A ring of 20 squares around 1/10 of a flux quantum

A B C D ·
E F G H ·
I ○ J K ·
L M N O P
Q R S T ·

A flux f = 1/10 threads the hole ○, and the lettered unit squares are field-free, with Neumann walls. Bound the lowest eigenvalue λ₁ of the continuum magnetic Laplacian.

Bounds, including those on the difference between two levels, are rounded outwards (lower ones down, upper ones up). Gaps and that difference come from the printed bounds.

For an upper bound, let ψ have constant modulus, and let its phase change only across the strips from the hole to the outside: I of length 1; BF, JK and MR of length 2. They add like resistors, to Σ1/length = 5/2, so λ₁ ≤ (π/5)²/(20×5/2) ≤ 0.00790.

From below, split ψ into its means on the squares and a remainder, which costs at least π². That gives 1/λ₁ ≤ 1/a + 1/π², where a is the lowest level of the squares' graph Laplacian, with the phase π/5 on LM and QR. Less 0.00342, that matrix has these Gaussian pivots:

square | neighbours | diagonal | pivot
A | B E | 1.99658 | 1.997
B | A C F | 2.99658 | 2.496
C | B D G | 2.99658 | 2.596
D | C H | 1.99658 | 1.611
E | A F I | 2.99658 | 2.376
F | B E G | 2.99658 | 1.873
G | C F H J | 3.99658 | 2.693
H | D G K | 2.99658 | 1.719
I | E L | 1.99658 | 1.341
J | G K N | 2.99658 | 2.452
K | H J O | 2.99658 | 1.702
L | I M Q | 2.99658 | 2.219
M | L N R | 2.99658 | 2.546
N | J M O S | 3.99658 | 2.985
O | K N P T | 3.99658 | 2.804
P | O | 0.99658 | 0.640
Q | L R | 1.99658 | 1.434
R | M Q S | 2.99658 | 1.476
S | N R T | 2.99658 | 1.420
T | O S | 1.99658 | 5.7×10⁻⁵

All 20 are positive, so a > 0.00342 and λ₁ ≥ 0.00341. On Crouzeix–Raviart triangles of diameter h:

h | edges | Liu's bound | linear Ritz | gap/Ritz | time
1 | 132 | 0.00369 | 0.00461 | 20% | 20 ms
1/2 | 504 | 0.00392 | 0.00430 | 8.8% | 40 ms
1/4 | 1968 | 0.00402 | 0.00418 | 3.8% | 80 ms
1/8 | 7776 | 0.004071 | 0.004131 | 1.5% | 0.3 s

Given Liu's bound on a higher level, Lehmann–Goerisch with quartic elements encloses two.

f | graph bound | given | λ₁ | λ₂ | strips' bound
1/16 | 0.00133 | λ₃ ≥ 0.47 | 0.001607 to 0.001608 | 0.3034 to 0.3035 | π²/3200 ≤ 0.00309
1/10 | 0.00341 | λ₃ ≥ 0.481 | 0.004100 to 0.004101 | 0.2925 to 0.2926 | π²/1250 ≤ 0.00790
1/8 | 0.00532 | λ₃ ≥ 0.491 | 0.006387 to 0.006388 | 0.2835 to 0.2836 | π²/800 ≤ 0.0124
1/4 | 0.0206 | λ₃ ≥ 0.545 | 0.02479 to 0.02480 | 0.2303 to 0.2304 | π²/200 ≤ 0.0494
3/8 | 0.0431 | λ₃ ≥ 0.597 | 0.05165 to 0.05166 | 0.1786 to 0.1787 | 9π²/800 ≤ 0.112
7/16 | 0.0536 | λ₃ ≥ 0.615 | 0.06428 to 0.06429 | 0.1594 to 0.1596 | 49π²/3200 ≤ 0.152
1/2 | 0.0583 | λ₃ ≥ 0.621 | 0.06996 to 0.06998 | 0.1516 to 0.1517 | π²/50 ≤ 0.198

At f = 1/2 they avoid crossing by 0.0816 to 0.0818, and the lower quartic state has these probabilities, in percent and uncertified:

2.8 4.0 5.6 6.7   ·
1.5 3.4 5.8 6.9   ·
0.2   ○ 6.3 7.3   ·
1.8 3.8 6.2 7.6 8.5
3.3 4.5 6.3 7.5   ·